Searching for the best lower bound from a fixed number of operators: one N=O bond and one N–S σ bond of thionitrous acid with its H–S–N–O dihedral at 120°

Thionitrous acid (HNOS, SMILES SN=O), turned about its S–N bond so that the dihedral H–S–N–O is 120° (from 180°). Bond lengths in Å: S–N 1.68; N–O 1.20. We keep 6 electrons in 6 atom-centred combinations of RHF/6-31G* orbitals, and freeze the other 26. They are 1 = sp(N→O), 2 = sp(O→N), 3 = sp(S→N), 4 = sp(N→S), 5 = p(N), 6 = p(O).

Let a_p and b_p remove an up and a down electron from orbital p, and E_pq = a_p†a_q + b_p†b_q. Then H = Σ h_pq E_pq + ½ Σ (pq|rs) (E_pq E_rs − δ_qr E_ps) is defined by these rounded integrals, with h_pq = h_qp and (pq|rs) = (qp|rs) = (rs|pq). Any others are set to zero. That can drop small repulsion integrals, apart from their mean field, which we add to h. With that and the rounding, this H is only a model of the active space. Energies are in millihartree.
h11 = −3600, h22 = −3607, h33 = −2137, h44 = −3443, h55 = −3157, h66 = −3003, h12 = −786, h13 = −71, h14 = −205, h15 = 9, h23 = −40, h24 = −60, h25 = −2, h26 = −6, h34 = −429, h35 = 4, h36 = 4, h45 = 4, h46 = 2, h56 = −151
(11|11) = 971, (11|22) = 635, (11|33) = 342, (11|44) = 740, (11|55) = 734, (11|66) = 482, (22|22) = 1097, (22|33) = 268, (22|44) = 449, (22|55) = 466, (22|66) = 809, (33|33) = 559, (33|44) = 445, (33|55) = 350, (33|66) = 244, (44|44) = 913, (44|55) = 696, (44|66) = 369, (55|55) = 731, (55|66) = 389, (66|66) = 797
(12|12) = 21, (13|13) = 4, (14|14) = 66, (15|15) = 79, (16|16) = 5, (24|24) = 4, (26|26) = 83, (34|34) = 21, (45|45) = 62, (56|56) = 6
(11|12) = 43, (11|13) = 24, (11|14) = 18, (11|23) = −5, (11|24) = 6, (11|34) = −6, (22|12) = 31, (22|13) = 17, (22|14) = 21, (22|23) = −10, (22|24) = −26, (22|25) = 4, (33|13) = −12, (33|14) = 9, (33|24) = 8, (33|34) = 41, (33|56) = −5, (44|13) = 7, (44|14) = 26, (44|24) = 20, (44|34) = 30, (44|56) = −13, (55|12) = 11, (55|13) = 14, (55|14) = 4, (55|24) = 12, (55|34) = 4, (55|45) = −4, (55|56) = −8, (66|12) = 4, (66|13) = 13, (66|14) = 16, (66|23) = −6, (66|24) = −19, (66|56) = −6
(12|14) = 7, (12|56) = 8, (13|14) = −5, (14|24) = −4, (14|34) = 5, (14|56) = 4, (15|16) = 11, (15|25) = 5, (15|26) = 23, (15|45) = 29, (16|25) = 4, (16|26) = 6, (16|45) = 4, (25|26) = 8, (26|45) = 6, (45|46) = −4

E₀ is the lowest energy of this finite-basis H for 6 electrons with total spin 0. ⟨H⟩ is linear in the moments γ_pq = ⟨E_pq⟩ and Γ(pq|rs) = ⟨E_pq E_rs⟩ − δ_qr γ_ps, the spin-free one- and two-electron reduced density matrices (RDMs). As H is real, we can take the state to be real, with γ_pq = γ_qp and Γ(pq|rs) = Γ(rs|pq) = Γ(qp|sr). Minimizing ⟨H⟩ over all values of the moments that meet a chosen set of necessary conditions is a semidefinite program, and gives a lower bound (the variational 2-RDM method, or bootstrap).

Our operators are the excitations E_pq, the triplet excitations M_pq = √6 b_p†a_q, the singlet pairs S_pq = b_q a_p + b_p a_q, the triplet pairs T_pq = √6 a_q a_p, the hole pairs S† and T†, and c_p = √2 a_p and c†. The square roots only clear fractions. Averaging a state over all directions of its spin leaves γ and Γ unchanged, so we always do so, for trial states too. Then γ and Γ determine the averages of our operators' products. Normal ordering gives
⟨E_pq†E_rs⟩ = δ_pr γ_qs + Γ(qp|rs)
⟨S_pq†S_rs⟩ = Γ(pr|qs) + Γ(ps|qr)
⟨T_pq†T_rs⟩ = Γ(pr|qs) − Γ(ps|qr)
For holes, add 2δ_pq w_rs + 2δ_rs w_pq − δ_ps w_rq − δ_rq w_ps to each Γ(pq|rs), where w = δ − γ.

The N-representability conditions that we impose are:
- Sum rules, two for the number of electrons and one for the total spin: Σ γ_pp = 6, Σ_r Γ(pq|rr) = 5γ_pq and Σ_r Γ(pr|rq) = −γ_pq.
- Box bounds: 0 ≤ γ_pp ≤ 2, 0 ≤ Γ(pp|qq) ≤ 4, and any other γ is within ±1 and Γ within ±2.
- ⟨A†A⟩ ≥ 0 for each single operator A above.
- The square O†O has ⟨O†O⟩ ≥ 0 for every real combination O of the operators in a chosen basis, so that their moment matrix ⟨A†B⟩ is positive semidefinite. It has a block for each type of operator, and the constant 1 counts as type E. Complete blocks give the P (S, T), Q (S†, T†) and G (E, M) conditions.

This H is small enough to diagonalize, so we do that first. To make a trial state, we take the main kets of the exact lowest state, and optimize and round their amplitudes. This trial state, which we don't normalize, gives an upper bound. In its kets, pq creates the singlet pair a_p†b_q† + a_q†b_p†, and pp creates a_p†b_p†.
ψ = 50|12 34 56⟩ + 50|22 44 56⟩ + 48|12 44 56⟩ + 47|22 34 56⟩ + 42|12 44 66⟩ + 39|11 44 66⟩ + 37|12 34 66⟩ + 36|11 34 56⟩ + 36|11 34 66⟩ + 35|22 44 66⟩ + 33|11 44 56⟩ + 33|12 33 56⟩ + 30|22 34 55⟩ + 29|22 33 56⟩ + 29|22 34 66⟩ + 29|22 44 55⟩ + 26|11 33 56⟩ + 24|11 33 66⟩ + 24|12 34 55⟩ + 22|12 33 66⟩ + 22|12 44 55⟩ + 21|22 33 55⟩ + 18|12 33 55⟩ + 16|22 33 66⟩ + 14|11 34 55⟩ + 12|11 33 55⟩ + 12|11 44 55⟩ + 4|15 26 34⟩ + 4|15 26 44⟩ − 4|23 44 56⟩ + 3|12 36 45⟩ − 3|13 44 56⟩ − 3|13 44 66⟩ + 3|22 36 45⟩ − 3|23 44 66⟩ − 2|11 22 34⟩ + 2|11 36 45⟩ + 2|15 26 33⟩ + 2|24 33 56⟩ − |11 23 56⟩ + |14 23 56⟩ + |14 33 56⟩
Its energy is U ≈ −13858.726, and its correlation energy, counted from the determinant of its most occupied natural orbitals, is 93. The orbitals hold 0.90, 1.09, 0.83, 1.18, 0.87 and 1.13 electrons. By the gap we mean U minus the lower bound, and by a gain or loss a rise or fall of the lower bound. We also solve with complete blocks beforehand, and use that bound and E₀ to judge our progress and decide when to stop.

We start with these operators in the basis:
Complete blocks: M, S, T†
The bound is then −14136.6.

We may add 9 operators, and want the smallest gap. We first choose them greedily. At each step we look for single operators or small groups that would rule out the current minimizer, and shortlist them, mainly by cheap estimates that use ψ. We try each candidate by solving again, and keep the one that raises the bound most per operator. Those that we show or work through are picked afterwards: the winner, and a sample that favours large gains and violations. Choices are made before rounding, and ties or very near ties are broken arbitrarily. Gains, losses and computed bounds follow from the rounded gaps, so a very small gain or loss shows as zero. Moments, matrix entries, weights and other diagnostics are each rounded from unrounded values, so they can disagree in the last digits, or show as zero when small. Numbers are computed in floating point unless they are called proved. Proved bounds are rounded outwards, and the windows between them come from the printed numbers, as do percentages. By the minimizer we mean the optimal moments, taken near their analytic centre if they aren't unique.

The dual solution is a certificate: it writes ⟨H⟩ as the bound plus nonnegative terms, such as weighted squares. A term's slack is its value in ψ, so the slacks add up to the gap and show where the bound, or ψ, falls short. In a tight certificate, an operator's square can therefore have a large weight only if the operator nearly annihilates ψ. A certificate's split into squares isn't unique, so squares that we quote in different places can come from different splits. If a square averages to −v at the minimizer, forcing it up to zero should raise the bound by about kv²/2, where k is its stiffness. A new operator often gains more than that, since it allows other squares too. One extra solve gives the stiffness of every square: 1/k = gᵀ(∇²Φ)⁻¹g, where g is the gradient of that average with respect to the independent moments, and Φ = −μ Σ log det is the interior-point solver's barrier, summed over the blocks and scalar inequalities, at the central path's point with μ = gap/200.

Step 1. The gap is 277.9. We try 13 candidates, and show 10.
Slack in each block or other part of the certificate, leaving out any that rounds to zero: M 141, S 54, T† 83.
Terms with most slack, taking at most one from each block: the square of T26† + 0.33 T16† − 0.09 T45† + 0.08 T25† + … with weight 144 has 44; the square of M16 − 0.87 M25 − 0.61 M15 + 0.48 M26 + … with weight 51 has 33.
(a) The minimizer has Γ(22|66) = 0.59 (1.17 in ψ), Γ(26|62) = −0.29 (−0.63 in ψ; coefficient 83 in ⟨H⟩, counting every term with this moment), Γ(11|66) = 1.49, Γ(12|66) = 1.03, Γ(16|61) = −0.74 and Γ(16|62) = −0.56. For O = T26 − 0.7 T16,
⟨O†O⟩ = [Γ(22|66) − Γ(26|62)] + 0.49[Γ(11|66) − Γ(16|61)] − 1.4[Γ(12|66) − Γ(16|62)] = 0.88 + 1.09 − 2.23 = −0.26, against 0.26 in ψ.
Adding T16 and T26 would give the enlarged matrix the lowest eigenvalue −0.18, whose eigenvector's square has stiffness 310, which suggests a gain of 5.0. They gain 8.7.
(b) The minimizer has Γ(44|66) = 1.64 (1.35 in ψ), Γ(11|44) = 0.62 (1.04 in ψ), γ11 = 0.92, γ44 = 1.10, γ66 = 1.07, Γ(11|11) = 0.21, Γ(44|44) = 0.41 and Γ(66|66) = 0.27. For O = E66 − 0.6 E11 − 0.6 E44,
⟨O†O⟩ = [γ66 + Γ(66|66)] + 0.36[γ11 + Γ(11|11)] + 0.36[γ44 + Γ(44|44)] − 1.2Γ(11|66) − 1.2Γ(44|66) + 0.72Γ(11|44) = 1.34 + 0.41 + 0.54 − 1.79 − 1.97 + 0.45 = −1.02, against 0.50 in ψ.
Adding E11, E44 and E66 would give eigenvalue −0.59 and stiffness 430, so we expect 75. They gain 77.8.
(c) The minimizer has Γ(22|55) = 1.49 (1.01 in ψ), Γ(44|55) = 0.57 (1.00 in ψ), Γ(22|44) = 1.59 (1.31 in ψ), γ22 = 1.07, γ55 = 0.94, Γ(22|22) = 0.32 and Γ(55|55) = 0.17. For O = E22 − 0.7 E55 − 0.6 E44,
⟨O†O⟩ = [γ22 + Γ(22|22)] + 0.49[γ55 + Γ(55|55)] + 0.36[γ44 + Γ(44|44)] − 1.4Γ(22|55) − 1.2Γ(22|44) + 0.84Γ(44|55) = 1.39 + 0.54 + 0.54 − 2.09 − 1.91 + 0.48 = −1.05, against 0.65 in ψ.
Adding E22, E44 and E55 would give eigenvalue −0.56 and stiffness 510, so we expect 80. They gain 78.1.
Gains from other candidates: E11, E33 and E55 → 46.1; E11 and E66 → 31.0; E22 and E44 → 6.4; E22, E44 and E66 → 60.0; E22 and E55 → 27.0; E44 and E66 → 14.1; S33† and S34† → 8.8.
We keep E22, E44 and E55. To see why E22 and E44 go together, note that E22|22 44 56⟩ = E44|22 44 56⟩. So this ket of ψ is annihilated by E22 − E44. Its square averages to 0.81 in ψ, against 1.6 for E22 alone. The new certificate has E44 in the square of E22 − 0.76 E55 − 0.42 E44, with weight 163.

Step 2. The gap is 199.8. We try 31 candidates, and show 6.
The off-diagonal moments that lower the minimizer's energy most, relative to ψ, are Γ(15|62) = −0.62 (−0.46 in ψ; coefficient 46 in ⟨H⟩), Γ(15|54) = −0.12 (−0.01 in ψ; coefficient 58 in ⟨H⟩) and Γ(33|34) = 0.30 (0.38 in ψ; coefficient 82 in ⟨H⟩).
The minimizer has Γ(22|66) = 0.72 (1.17 in ψ), Γ(26|62) = −0.35 (−0.63 in ψ; coefficient 83 in ⟨H⟩), Γ(11|66) = 1.38, Γ(12|66) = 1.10, Γ(16|61) = −0.68 and Γ(16|62) = −0.59. For O = T26 − 0.8 T16,
⟨O†O⟩ = [Γ(22|66) − Γ(26|62)] + 0.64[Γ(11|66) − Γ(16|61)] − 1.6[Γ(12|66) − Γ(16|62)] = 1.07 + 1.32 − 2.70 = −0.31, against 0.16 in ψ.
Adding T16 and T26 would give eigenvalue −0.19 and stiffness 350, so we expect 6.3. They gain 10.3.
Other candidates:
add | lowest eigenvector of the enlarged matrix | eigenvalue −v | eigenvector's square in ψ | k | kv²/2 | gain
E11, E21, E66 | 0.6 E66 + 0.5 E22 − 0.4 E21 − 0.3 E44 + … | −0.47 | 0.22 | 490 | 54 | 109.3
E12 | 0.7 E22 − 0.6 E55 − 0.4 E44 + 0.3 E12 | −0.14 | 0.14 | 5500 | 54 | 36.4
E21, E66 | 0.6 E22 + 0.5 E66 − 0.4 E44 − 0.4 E21 + … | −0.37 | 0.20 | 680 | 47 | 99.0
E65, E66 | 0.6 E66 + 0.5 E22 − 0.4 E44 − 0.4 E55 + … | −0.39 | 0.17 | 610 | 46 | 73.6
E66 | 0.6 E44 − 0.5 E22 − 0.5 E66 + 0.4 E55 | −0.22 | 0.40 | 510 | 12 | 21.2
We keep E21 and E66.

Step 3. The gap is 100.8. We try 31 candidates, and show 10.
(a) The minimizer has Γ(11|66) = 1.30 (1.08 in ψ). For A = E11, B = E66, C = E65 and D = E12,
⟨A†A⟩ = γ11 + Γ(11|11) = 1.24
⟨A†B⟩ = Γ(11|66) = 1.30, ⟨B†B⟩ = γ66 + Γ(66|66) = 1.55
⟨A†C⟩ = Γ(11|56) = 0.81, ⟨B†C⟩ = γ56 + Γ(56|66) = 1.42, ⟨C†C⟩ = γ55 + Γ(56|65) = 1.52
⟨A†D⟩ = γ12 + Γ(11|12) = 1.35, ⟨B†D⟩ = Γ(12|66) = 1.03, ⟨C†D⟩ = Γ(12|56) = 0.71, ⟨D†D⟩ = γ22 + Γ(12|21) = 1.67
So O = A − 0.9B + 0.5C − 0.4D has ⟨O†O⟩ = −0.29, against 0.10 in ψ.
Adding E11, E12 and E65 would give eigenvalue −0.23 and stiffness 710, so we expect 19. They gain 41.2, and separately they gain 10.3, 3.1 and 9.3.
(b) The minimizer has γ11 = 0.956 (0.90 in ψ), Γ(11|11) = 0.282 (0.35 in ψ), γ12 = 0.930, γ22 = 1.07, Γ(11|12) = 0.422, Γ(11|22) = 0.70 and Γ(12|21) = 0.60. For O = S11† + 0.8 S12†,
⟨O†O⟩ = [4 − 4γ11 + 2Γ(11|11)] + 0.64[2 − γ11 − γ22 + Γ(11|22) + Γ(12|21)] + 1.6[2Γ(11|12) − 2γ12] = 0.740 + 0.815 − 1.626 = −0.071, against 0.058 in ψ.
Adding S11† and S12† would give eigenvalue −0.049 and stiffness 950, so we expect 1.1. They gain 1.5.
Gains from other candidates: the constant → 11.1; E11 → 10.3; E11 and E12 → 31.7; E12 → 3.1; E13 → 3.2; E23 → 1.7; E24 → 4.1; E56 → 10.3.
We keep E11 and E12. The operator E12 − 1.1 E11 takes an electron from the antibonding combination of sp(O→N) and sp(N→O), φ2 − 1.1φ1 (where φ_p is orbital p), which holds only 0.019 electrons. So its square averages to only 0.058 in ψ, against 1.6 for E12 alone. The new certificate has E12 in the square of E22 − 0.83 E21 − 0.71 E11 + 0.53 E12 + …, with weight 200.

In tables, O combines the new operators, and perhaps some already in the basis, so that its square has a negative average at the minimizer.

Steps 4 and 5, showing only what we keep:
step | gap | add | O | ⟨O†O⟩ | in ψ | gain
4 | 69.1 | E34 | E44 − 0.7 E66 − 0.5 E22 + 0.5 E34 − 0.3 E12 | −0.19 | 0.14 | 12.2
5 | 56.9 | E56 | E44 − E66 + 0.5 E34 − 0.5 E56 | −0.086 | 0.12 | 7.2

With 9 operators added, the bound is −13908.4 and the gap is 49.7.

Later choices can make earlier ones redundant, so we next try swaps. We take out each of the added operators in turn, try up to 20 likely others in its place, and list the best of them. For up to seven rounds we make the best swap, unless it gains very little. After the first round, a table may show only the best swap and a random sample of the others.

Swap 1. The gap is 49.7.
Terms with most slack: the square of E22 − 0.74 E44 + 0.64 E66 − 0.63 E21 + … with weight 179 has 8; the square of T46† + 0.64 T36† + 0.36 T16† + 0.33 T45† + … with weight 37 has 5.
Off the diagonal, the energy is lowered most by γ14 = 0.043 (0.027 in ψ; coefficient −410 in ⟨H⟩), Γ(15|54) = −0.11 (−0.01 in ψ; coefficient 58 in ⟨H⟩), Γ(24|66) = 0.18 (0.03 in ψ; coefficient −38 in ⟨H⟩) and Γ(15|51) = −0.47 (−0.41 in ψ; coefficient 79 in ⟨H⟩).
take out | gap without it | put in | gap then
E11 | 71.1 | 1 | 48.0
E12 | 66.9 | E65 | 55.6
E21 | 93.8 | E65 | 64.1
E22 | 125.5 | 1 | 97.9
E34 | 61.0 | E65 | 47.0
E44 | 113.0 | E65 | 88.6
E55 | 69.7 | 1 | 50.5
E56 | 56.9 | 1 | 50.0
E66 | 100.2 | E33 | 66.5
Without E34, the minimizer has Γ(44|66) = 1.48 (1.35 in ψ). For A = E66, B = E65, C = E44 and D = E11,
⟨A†A⟩ = γ66 + Γ(66|66) = 1.567
⟨A†B⟩ = γ56 + Γ(56|66) = 1.418, ⟨B†B⟩ = γ55 + Γ(56|65) = 1.55
⟨A†C⟩ = Γ(44|66) = 1.485, ⟨B†C⟩ = Γ(44|56) = 1.005, ⟨C†C⟩ = γ44 + Γ(44|44) = 1.69
⟨A†D⟩ = Γ(11|66) = 1.087, ⟨B†D⟩ = Γ(11|56) = 0.74, ⟨C†D⟩ = Γ(11|44) = 1.08, ⟨D†D⟩ = γ11 + Γ(11|11) = 1.21
So O = A − 0.5B − 0.4C − 0.2D has ⟨O†O⟩ = −0.045, against 0.10 in ψ.
We swap E34 for E65.

Swap 2. The gap is 47.0.
take out | gap without it | put in | gap then
E11 | 77.1 | 1 | 42.9
E21 | 72.8 | 1 | 54.5
E22 | 107.9 | 1 | 88.6
E44 | 116.0 | E33 | 72.9
E55 | 83.9 | 1 | 45.1
E56 | 59.6 | 1 | 49.5
Without E11, the minimizer has Γ(22|66) = 1.03 (1.17 in ψ) and Γ(22|22) = 0.43 (0.54 in ψ). For A = E22, B = E21, C = E66 and D = 1,
⟨A†A⟩ = γ22 + Γ(22|22) = 1.502
⟨A†B⟩ = γ12 + Γ(12|22) = 1.444, ⟨B†B⟩ = γ11 + Γ(12|21) = 1.55
⟨A†C⟩ = Γ(22|66) = 1.026, ⟨B†C⟩ = Γ(12|66) = 1.072, ⟨C†C⟩ = γ66 + Γ(66|66) = 1.57
⟨A†D⟩ = γ22 = 1.076, ⟨B†D⟩ = γ12 = 0.935, ⟨C†D⟩ = γ66 = 1.148, ⟨D†D⟩ = 1
So O = A − 0.7B + 0.6C − 1.1D has ⟨O†O⟩ = −0.10, against 0.085 in ψ.
We swap E11 for the constant.

Swap 3. The gap is 42.9.
take out | gap without it | put in | gap then
E12 | 57.6 | E24 | 51.4
E21 | 59.9 | E14 | 51.1
E44 | 109.7 | E33 | 41.9
E55 | 46.3 | E33 | 38.4
E56 | 56.9 | E11 | 49.5
E66 | 119.5 | E33 | 77.1
Without E55, the minimizer has Γ(44|44) = 0.539 (0.61 in ψ), Γ(33|33) = 0.198 (0.26 in ψ), γ33 = 0.8365 (0.826 in ψ), γ44 = 1.1671 and Γ(33|44) = 0.624. For O = E33 + E44 − 2,
⟨O†O⟩ = [γ33 + Γ(33|33)] + [γ44 + Γ(44|44)] + 4 + 2Γ(33|44) − 4γ33 − 4γ44 = 1.035 + 1.706 + 4.000 + 1.248 − 3.346 − 4.668 = −0.025, against 0.0020 in ψ.
We swap E55 for E33.

Swap 4. The gap is 38.4.
Slack by part: single operators 0.3, E 5.4, M 20.2, S 6.2, T† 6.3.
take out | gap without it | put in | gap then
1 | 109.8 | E55 | 53.4
E44 | 42.1 | E14 | 35.4
E56 | 51.7 | E43 | 43.5
E65 | 53.2 | E34 | 43.8
E66 | 187.5 | E55 | 77.1
We swap E44 for E14.

Swap 5. The gap is 35.4.
Terms with most slack: the square of E66 + 0.94 E22 − 0.33 E21 − 2.27 + … with weight 353 has 6; the square of M13 + 0.95 M23 + 0.73 M22 + 0.62 M33 + … with weight 28 has 5; the square of S33 − 0.93 S34 − 0.87 S12 + 0.76 S11 + … with weight 27 has 2.2.
take out | gap without it | put in | gap then
1 | 267.6 | E44 | 107.2
E12 | 53.1 | E44 | 49.2
E14 | 42.1 | E24 | 36.0
E21 | 52.0 | E44 | 48.1
E22 | 198.7 | E11 | 128.5
E33 | 107.0 | E44 | 38.4
E56 | 51.4 | E43 | 46.7
E65 | 52.9 | E43 | 46.7
E66 | 230.7 | E55 | 171.6
These swaps would gain very little, if anything, so we stop.

A greedy search favours the blocks that it has already opened. So for each block that lacks more than 6 operators at the start, we also try filling it first, and using the others only once it stops gaining. In both stages we undo any last steps that gain little per operator. These are the operators picked, with the gap after each:
Block E first: we end with the same operators as the greedy search.
Block S† first: S33† and S34† → 269.1; E11, E44 and E66 → 192.4; E21 and E22 → 98.2; E12 → 83.4; E34 → 62.7.
Block T first: T16 and T26 → 269.2; E11, E44 and E66 → 181.2; E21 and E22 → 103.0; E12 and E55 → 69.1.
We also try a beam search, with a tighter shortlist. It extends each basis by only its most promising candidates, and keeps the best four such bases of each size, counting those with equal gaps as one. It picks these, with the gap after each: E11 and E66 → 246.9; E21 → 207.6; E33 → 154.0; E22 → 125.9; the constant → 87.1; E12 → 62.0; E65 → 53.9; E56 → 39.7.

We can also work downwards, by completing blocks and then repeatedly dropping the new operators that the certificate needs least, until few enough are left:
blocks completed | new operators | gap with them all | left after pruning | gap
E | 37 | 12.06 | 1, E12, E21, E22, E33, E44, E56, E65, E66 | 38.4
all | 85 | 8.95 | 1, E12, E21, E22, E33, E43, E56, E65, E66 | 41.0
We also try completing block S† or block T, but even that doesn't beat the greedy choice, so we don't prune them.

The best choice that we kept is the constant, E12, E14, E21, E22, E33, E56, E65 and E66, with a gap of 35.4 against the greedy 49.7. It has 5 operators in common with the greedy choice.

Completing every block, which gives all of P, Q and G, would leave a gap of 8.95. Adding the T1 and T2 conditions as well, ⟨O†O + OO†⟩ ≥ 0 for every cubic O, would leave 3.31.

The sum-of-squares certificate for the conditions that we chose, rounded to rational numbers and verified in exact arithmetic, proves E₀ ≥ −13894.2. These are some of its main squares:
weight | operator | slack
539 | E22 + 0.54 E66 − 0.41 E21 − 1.77 + … | 3.7
99 | M22 + 0.6 M12 − 0.58 M21 + 0.32 M44 + … | 1.8
58 | M33 − 0.79 M34 + 0.47 M43 + 0.34 M55 + … | 1.4
44 | M46 + 0.75 M36 + 0.34 M16 + 0.33 M26 + … | 2.6
34 | M31 + 0.65 M41 − 0.59 M32 + 0.34 M24 + … | 1.5
30 | M62 + 0.74 M51 − 0.68 M61 − 0.5 M25 + … | 2.5
The operator E22 − 1.1 E21 takes an electron from the antibonding combination of sp(O→N) and sp(N→O), φ2 − 1.1φ1, which holds only 0.019 electrons. So its square averages to only 0.056 in ψ, against 1.6 for E22 alone.
The operator M22 + 0.9 M12 puts an electron into the bonding combination of sp(O→N) and sp(N→O), φ2 + 0.9φ1, which already holds 1.98 electrons. So its square averages to only 0.063 in ψ, against 1.7 for M22 alone.
The operator M33 − 0.8 M34 takes an electron from the antibonding combination of sp(S→N) and sp(N→S), φ3 − 0.8φ4, which holds only 0.02 electrons. So its square averages to only 0.071 in ψ, against 1.7 for M33 alone.

With the trial state, we have proved −13894.2 ≤ E₀ ≤ −13858.7, a window of 35.5, or 38% of ψ's correlation energy. Our earlier diagonalization gave E₀ ≈ −13861.8, so the lower bound is off by 32.4 and the upper by 3.1.